Bose–Hubbard model on the honeycomb lattice at fixed chemical potential: moment bootstrap

Each site of the infinite honeycomb lattice holds any number of bosons, n = b†b. A site has 3 neighbours.
H = −Σ_⟨ij⟩ (b_i†b_j + h.c.) + 3 Σ n_i(n_i − 1) − (5/2) Σ n_i.
Bound e, the lowest energy per site over all particle numbers.

Bounds and proved ranges are rounded outwards (lower ends down, upper ends up). Gaps come from the rounded bounds.

For a first lower bound, dropping (b_i − b_j)†(b_i − b_j) ≥ 0 from every bond leaves 3n(n − 1) − (11/2)n on each site. For n = 0, 1, 2, … this convex function starts 0, −11/2, −5, 3/2, so e ≥ −11/2.

Trial states give the upper bounds −3.776 from a mean-field product with ⟨n⟩ = 1.22 and |⟨b⟩| = 0.99; −3.834 from a product of clusters of 4 sites.

The bootstrap works with the moments of a large periodic lattice's ground state, which stays a ground state when averaged over the space group, complex conjugation and the global phase. Let 1 be a neighbour of site 0, and average over the choices. Then
e = −(5/2)⟨n⟩ + 3⟨b†²b²⟩ − 3⟨b₀†b₁⟩.
Minimizing this under constraints that the ground state obeys gives a lower bound. For any operators O, the matrix ⟨O†O′⟩ is positive (positivity), and ⟨[H, O]⟩ = 0 (stationarity). As no O can lower the energy, the matrix G(O, O′) = ½⟨O†[H, O′] + O′†[H, O]⟩ is positive too (stability). For example,
G(b, b) = (5/2)⟨n⟩ − 6⟨b†²b²⟩ + 3⟨b₀†b₁⟩
G(b†, b†) = −5/2 + (19/2)⟨n⟩ + 6⟨b†²b²⟩ − 3⟨b₀†b₁⟩
G(n, n) = 3⟨b₀†b₁⟩
G(b², b²) = −⟨b†²b²⟩ − 12⟨b†³b³⟩ + 6⟨b₀†²b₀b₁⟩
G(b†b², b†b²) = −(7/2)⟨b†²b²⟩ − (31/2)⟨b†³b³⟩ − 6⟨b†⁴b⁴⟩ + 6⟨b₀†²b₀b₁⟩ + 3⟨b₀†³b₀²b₁⟩
G(b†², b†²) = 2 + 76⟨n⟩ + 73⟨b†²b²⟩ + 12⟨b†³b³⟩ − 12⟨b₀†b₁⟩ − 6⟨b₀†²b₀b₁⟩
G(b, b†b²) = −(7/2)⟨b†²b²⟩ − 6⟨b†³b³⟩ + 3⟨b₀†²b₀b₁⟩

The first rung is positivity for the operators 1, b₀², b₀³, and b, b† and n on site 0 and its 3 neighbours. Later rungs add stationarity and stability, which grow with the moments in use, and these groups of operators with their adjoints (not counting any that the first rung has):
hops (24 operators): b_i†b_j, n_j on bonds with an end within one step
far (30 operators): b within three steps
two-step (18 operators): b_i†b_k for two-step paths that contain site 0
cubics (104 operators): b_i, n_i b_i, n_i b_j, b_i†b_j² on the hops' bonds
pairs (37 operators): b_i², b_i b_j there
quartics (55 operators): b_i†²b_i², b_i†²b_i b_j, n_i n_j there
integers: ⟨O†(n₀ − m)(n₀ − m − 1)O′⟩ is positive, for m = 0…3 and O of degree 2 or less
Each dual certificate is checked in interval arithmetic. Its residual is controlled by a priori bounds ⟨b†ᵏbᵏ⟩ ≤ 2.0, 1.8, 1.3, 1.3, … for k = 1, 2, …, which follow from G(bᵏ, bᵏ) ≥ 0.

Each row keeps the earlier constraints. Where there was a choice, the first column shows the gap that each candidate would leave, and the best was taken. Gaps to −3.834 are relative to the size of the best trial state's hopping energy, which is 2.95.
gap if added | added | moments | largest matrix | e ≥ | gap | seconds (other candidates excluded)
– | first rung | 7 | 5 | −6.021 | 74% | 0.02
– | stationarity and stability | 11 | 5 | −6.021 | 74% | 0.02
hops 14%, far 74%, two-step 44%, cubics 21%, pairs 74%, quartics 53%, integers 56% | hops | 111 | 29 | −4.259 | 14% | 0.08
far 14%, two-step 13%, cubics 9.6%, pairs 11%, quartics 8.1%, integers 14% | quartics | 316 | 84 | −4.073 | 8.1% | 0.5
far 8.1%, two-step 6.8%, cubics 6.7%, pairs 8.1%, integers 7.6% | cubics | 1182 | 84 | −4.033 | 6.7% | 6
far 6.4%, two-step 6.0%, pairs 6.7%, integers 6.5% | two-step | 1360 | 102 | −4.012 | 6.0% | 9
far 5.6%, pairs 6.0%, integers 5.8% | far | 1470 | 102 | −4.000 | 5.6% | 13
pairs 5.6%, integers 5.5% | integers | 1560 | 102 | −3.997 | 5.5% | 13
– | pairs | 1641 | 102 | −3.997 | 5.5% | 12
The last rung has 117 stationarity equations. Its gap is 9.7% without stability, 9.6%* without quartics, 7.3% without hops, 6.5% without cubics, 6.3% without two-step, 5.8% without far, 5.6% without integers, 5.6% without stationarity and still 5.5% without pairs. An asterisk means that the solver stalled short of the optimum, and the entry is the best that was certified with those constraints or some of them.

Some optimal moments of the first and last rungs follow. They are uncertified, and quantities at an optimum use their unrounded values. Extremizing a moment on the last rung, with the energy held below the best trial state's, proves a range for it. A dash marks a first-rung moment that isn't in e, or a range that wasn't calculated.
moment | first rung | last rung | proved range
⟨n⟩ | 1.42 | 1.24 | 1.11 to 1.34
⟨b†²b²⟩ | 0.59 | 0.71 | 0.47 to 0.89
⟨b₀†b₁⟩ | 1.42 | 1.01 | 0.81 to 1.10
⟨n₀n₁⟩ | – | 1.449 | –
⟨b†³b³⟩ | – | 0.153 | –
At the last optimum, G(b, b†b²)² ≤ G(b, b) G(b†b², b†b²) reads 0.750² ≤ 1.85 × 1.25. The density is strictly between 1 and 2, which excludes a Mott insulator of integer filling. Maximizing e under the same constraints, with no trial state, gives e ≤ −2.373. In all, −3.997 ≤ e ≤ −3.834. Fitted to the last rung's moments, the operator A ≈ b₀ + n₀b₀ − 0.53 Σ_j b_j + 0.059n₀ Σ_j b_j − 0.18 Σ_j n_j b_j has ⟨A†A⟩ = 0.0058 before rounding, against 1.2 for its first term alone, so its square is a nearly tight constraint.

With stationarity, stability, hops, quartics and cubics added, at other chemical potentials:
coefficient of Σ n | e ≥ | trial state's e | ⟨n⟩
1/2 | −1.08 | −0.93 | 0.56 to 0.86
−1 | −2.37 | −2.18 | 0.81 to 1.13
−4 | −6.10 | −5.87 | 1.34 to 1.64
−11/2 | −8.55 | −8.30 | 1.60 to 1.90